Blume–Capel model on the maple-leaf lattice, with J₁, J₁′, J₁″, J₂″, h and D

The infinite maple-leaf lattice consists of the integer points (x, y) with x + 3y not divisible by 7, with metric R² = x² + xy + y². Each site has a spin S = 0 or ±1, and H = Σ J SᵢSⱼ + Σ D Sᵢ² − Σ h Sᵢ, counting each pair once, with couplings labelled by symmetry class.

class | R² | example | pairs per site
1 | 1 | (1,0) to (2,0) | 1
1′ | 1 | (1,0) to (0,1) | 1
1″ | 1 | (0,1) to (1,1) | 1/2
2″ | 3 | (1,0) to (0,2) | 1/2

Bound the ground-state energy per site, E₀, for (J₁, J₁′, J₁″, J₂″, h, D) = (5, 5, −1, 2, 21, 2), (12, 6, −10, 4, 1, 12), (6, 4, −5, 4, 2, 1) and (10, −6, −6, 3, 1, 6).

With spatial averages M = ⟨S⟩, Q = ⟨S²⟩ and C = ⟨SᵢSⱼ⟩, the energy per site is E = J₁C₁ + J₁′C₁′ + (1/2)J₁″C₁″ + (1/2)J₂″C₂″ − hM + DQ. An inequality that holds in every state of a small cluster can be averaged over all the cluster's symmetry images. That makes it a linear constraint on these moments in any configuration, periodic or not. Below, a, b, c, … are the values on a cluster's sites, in order, and brackets give the classes of their pairs. Each step adds a constraint that the last optimum violates, and minimizes E again. The steps were picked from a wider search, with the final certificate known.

For (5, 5, −1, 2, 21, 2), E = −21M + 2Q + 5C₁ + 5C₁′ − (1/2)C₁″ + C₂″. Term by term, E ≥ −65/2 at the moments (M, Q, C₁, C₁′, C₁″, C₂″) = (1, 0, −1, −1, 1, −1).
On the site a (1,0), the integer N = a has ⟨N⟩ = M and ⟨N²⟩ = Q, so N(N−1) ≥ 0 gives L₁ = −M + Q ≥ 0. It was −1 at the last optimum; now linear programming gives E ≥ −61/2 at (1, 1, −1, −1, 1, −1).
On (1,0), (2,0) [in class 1], (a+b−1)(a+b−2) ≥ 0 gives L₂ = 1 − 3M + Q + C₁ ≥ 0. It was −2; now E ≥ −41/2 at (1, 1, 1, −1, 1, −1).
On (1,0), (0,1) [in class 1′], (a+b)(a+b−1) ≥ 0 gives L₃ = −M + Q + C₁′ ≥ 0. It was −1; now E ≥ −31/2 at (1, 1, 1, 0, 1, −1).
On (1,0), (0,2) [in class 2″], (a+b)(a+b−1) ≥ 0 gives L₄ = −M + Q + C₂″ ≥ 0. It was −1; now E ≥ −29/2 at (1, 1, 1, 0, 1, 0).
On the sites of L₃, −a − b + ab ≥ −1 in all 3² states, so L₅ = 1 − 2M + C₁′ ≥ 0. It was −1; now E ≥ −77/6 at (1/3, 1, −1, −1/3, 1, −2/3).
On the sites of L₂, −a − b + ab ≥ −1 in all 3² states, so L₆ = 1 − 2M + C₁ ≥ 0. It was −2/3; now E ≥ −10 at (1/2, 1/2, 0, 0, 1, 0).
On (0,1), (1,1) [in class 1″], (a−b)(a−b−1) ≥ 0 gives L₇ = Q − C₁″ ≥ 0. It was −1/2; now E ≥ −39/4 at (1/2, 1/2, 0, 0, 1/2, 0).
On the equilateral triangle a (1,0), b (2,0), c (1,1) [all pairs in class 1], (a+b+c−1)(a+b+c−2) ≥ 0 gives L₈ = 2 − 9M + 3Q + 6C₁ ≥ 0. It was −1; now E ≥ −29/3 at (2/3, 2/3, 1/3, 1/3, 2/3, 0).
On the sites of L₄, −a − b + ab ≥ −1 in all 3² states, so L₉ = 1 − 2M + C₂″ ≥ 0. It was −1/3; now E ≥ −28/3 at (2/3, 2/3, 1/3, 1/3, 2/3, 1/3).
The certificate is E + 28/3 = (1/4)L₁ + 5L₅ + (5/2)L₆ + (1/2)L₇ + (5/12)L₈ + L₉, in which no term is negative. From above, a search of periodic cells suggests S = 0 where x − 4y ≡ 1, 3, 4, 6, 12, 16 mod 21; otherwise S = +1 (18-site cell). Per cell SᵢSⱼ sums to 6 over 18, 6 over 18, 6 over 9 and 3 over 9 pairs, which matches the optimum, so E₀ = −28/3.
Relative to the ordering energy (a uniformly random configuration’s energy minus this one’s), 4/3 + 28/3 = 32/3, the gap went 217%, 198%, 105%, 58%, 48%, 33%, 6.3%, 3.9%, 3.1%, 0, and dropping one constraint reopens it to 39% (L₅), 4.7% (L₆), 1.6% (L₇), 3.9% (L₈) or 3.1% (L₉). Dropping just L₁ costs nothing. For general couplings the multipliers are (J₁″ + 2h + 2D − 4J₁ − 4J₁′ − 2J₂″)/4 on L₁, J₁′ on L₅, (2h − 2J₁ − 4J₁′ − J₁″ − 2J₂″ − 2D)/2 on L₆, −J₁″/2 on L₇, (4J₁ + 4J₁′ + J₁″ + 2J₂″ − 2h + 2D)/12 on L₈ and J₂″/2 on L₉. Varying h alone, the proof holds for 41/2 ≤ h ≤ 47/2. Below 41/2 the structure is beaten by S = −1 where x − 4y ≡ 1, 3, 4, 6, 12, 16 mod 21; otherwise S = +1 (18-site cell), with moments (1/3, 1, −1/3, −1/3, 1, −1/3). Above 47/2 it is beaten by S = +1 everywhere, with moments (1, 1, 1, 1, 1, 1).

For (12, 6, −10, 4, 1, 12), E = −M + 12Q + 12C₁ + 6C₁′ − 5C₁″ + 2C₂″. With L₁ to L₉, E ≥ −19 at (−1, 0, −1, −1, 0, −1).
On the sites of L₈, (a+b+c)(a+b+c−1) ≥ 0 gives L₁₀ = −M + Q + 2C₁ ≥ 0. It was −1; now E ≥ −13 at (−1, 0, −1/2, −1, 0, −1).
On the sites of L₈, (a+b+c)(a+b+c+1) ≥ 0 gives L₁₁ = M + Q + 2C₁ ≥ 0. It was −2; now E ≥ −7 at (0, 1, −1/2, −1, 1, −1).
On (1,0), (0,1), (0,2) [bc in class 1; ab in 1′; ac in 2″], a² + b² + 2ab + ac + bc ≥ 0 in all 3³ states, so L₁₂ = 2Q + C₁ + 2C₁′ + C₂″ ≥ 0. It was −3/2; now E ≥ −4 at (0, 1, −1/2, −1, 1, 1/2).
On (1,0), (0,1), (1,1) [ac in 1; ab in 1′; bc in 1″], b² + c² + ab − ac − 2bc ≥ 0 in all 3³ states, so L₁₃ = 2Q − C₁ + C₁′ − 2C₁″ ≥ 0. It was −1/2; now E ≥ −3 at (0, 1, −1/2, −1/2, 1, −1/2).
On the sites of L₈, ab + ac + bc ≥ −1 in all 3³ states, so L₁₄ = 1 + 3C₁ ≥ 0. It was −1/2; now E ≥ −2 at (0, 2/3, −1/3, −1/3, 2/3, −1/3).
The certificate is E + 2 = L₇ + 2L₁₀ + L₁₁ + 2L₁₂ + 2L₁₃ + 2L₁₄. Take S = −1 where x − 4y ≡ 1, 3, 4, 6, 12, 16 mod 21; S = +1 for 2, 8, 10, 11, 13, 19; otherwise S = 0 (18-site cell). Per cell SᵢSⱼ sums to −6 over 18, −6 over 18, 6 over 9 and −3 over 9 pairs, which matches the optimum, so E₀ = −2.
Relative to the ordering energy, 8 + 2 = 10, the gap went 170%, 110%, 50%, 20%, 10%, 0, and dropping one constraint reopens it to 0.83% (L₇), 6.7% (L₁₀), 13% (L₁₁), 23% (L₁₂), 6.7% (L₁₃) or 10% (L₁₄). For general couplings the multipliers are (4J₂″ − 4J₁′ − J₁″)/2 on L₇, (J₁″ − 2J₂″ + 2h + 2D)/4 on L₁₀, (J₁″ − 2J₂″ − 2h + 2D)/4 on L₁₁, J₂″/2 on L₁₂, J₁′ − J₂″ on L₁₃ and (2J₁ + 2J₁′ − 2J₁″ + J₂″ − 4D)/6 on L₁₄. Varying h alone, the proof holds for −3 ≤ h ≤ 3.

For (6, 4, −5, 4, 2, 1), E = −2M + Q + 6C₁ + 4C₁′ − (5/2)C₁″ + 2C₂″. With L₁ to L₁₄, E ≥ −7 at (2/9, 1, −1/3, −5/9, 8/9, −5/9).
On the sites of L₁₃, ab − ac − bc ≥ −1 in all 3³ states, so L₁₅ = 1 − C₁ + C₁′ − C₁″ ≥ 0. It was −1/9; now E ≥ −41/6 at (0, 1, −1/3, −1/3, 1, −1).
On the sites of L₁₂, ab + ac + bc ≥ −1 in all 3³ states, so L₁₆ = 1 + C₁ + C₁′ + C₂″ ≥ 0. It was −2/3; now E ≥ −37/6 at (1/3, 1, −1/3, −1/3, 1, −1/3).
The certificate is E + 37/6 = L₅ + L₁₃ + (5/3)L₁₄ + 2L₁₆ + (1 − Q) + (1/2)(1 − C₁″). Take S = −1 where x − 4y ≡ 1, 3, 4, 6, 12, 16 mod 21; otherwise S = +1 (18-site cell). Per cell SᵢSⱼ sums to −6 over 18, −6 over 18, 9 over 9 and −3 over 9 pairs, which matches the optimum, so E₀ = −37/6.
Relative to the ordering energy, 2/3 + 37/6 = 41/6, the gap went 12%, 9.8%, 0, and dropping one constraint reopens it to 4.9% (L₁₄) or 9.8% (L₁₆). Dropping just L₅ or L₁₃ costs nothing. As M = 1/3 − (1/2)L₅ + (1/2)L₁₃ + (1/6)L₁₄ + (1 − Q) − (1 − C₁″), any configuration within ε of E₀ has 1/3 − 2ε ≤ M ≤ 1/3 + ε.

For (10, −6, −6, 3, 1, 6), E = −M + 6Q + 10C₁ − 6C₁′ − 3C₁″ + (3/2)C₂″. With L₁ to L₁₆, E ≥ −25/3 at (0, 2/3, −1/3, 1, 2/3, −2/3).
On the sites of L₃, (b−a)(b−a−1) ≥ 0 gives L₁₇ = Q − C₁′ ≥ 0. It was −1/3; now E ≥ −47/6 at (0, 1, −1/3, 1, 1, −1).
On the sites of L₁₂, (2a−b+c)(2a−b+c−1) ≥ 0 gives L₁₈ = −M + 3Q − C₁ − 2C₁′ + 2C₂″ ≥ 0. It was −2/3; now E ≥ −133/18 at (2/9, 1, −1/3, 1, 1, −5/9).
On the sites of L₁₃, a² + b² − 2ab + ac − bc ≥ 0 in all 3³ states, so L₁₉ = 2Q + C₁ − 2C₁′ − C₁″ ≥ 0. It was −4/3; now E ≥ −23/6 at (0, 1, −1/3, 2/3, 1/3, −1).
On the sites of L₁₃, −ab + ac − bc ≥ −1 in all 3³ states, so L₂₀ = 1 + C₁ − C₁′ − C₁″ ≥ 0. It was −1/3; now E ≥ −7/2 at (1/6, 5/6, −1/3, 2/3, 0, −2/3).
The certificate is E + 7/2 = (1/2)L₄ + (5/2)L₁₄ + (1/2)L₁₈ + 2L₁₉ + L₂₀. Take S = 0 where x − 4y ≡ 4, 13, 19 mod 21; S = −1 for 2, 3, 6, 8, 11, 12; otherwise S = +1 (18-site cell). Per cell SᵢSⱼ sums to −6 over 18, 12 over 18, 0 over 9 and −6 over 9 pairs, which matches the optimum, so E₀ = −7/2.
Relative to the ordering energy, 4 + 7/2 = 15/2, the gap went 64%, 58%, 52%, 4.4%, 0, and dropping one constraint reopens it to 1.1% (L₄), 15% (L₁₄), 4.4% (L₁₈), 7.8% (L₁₉) or 4.4% (L₂₀). The simpler choice of S = −1 where 2x − y ≡ 4, 6 mod 7; S = +1 for 1, 3; otherwise S = 0 (6-site cell) has moments (0, 2/3, −1/3, 1/3, −2/3, −2/3), so the certificate's nonzero terms are L₁₈ = 1/3, L₁₉ = 1 and L₂₀ = 1, and it lies (1/2)·(1/3) + 2·1 + 1 = 19/6 above the lower bound.

The searches whose results were kept took 0.3 s.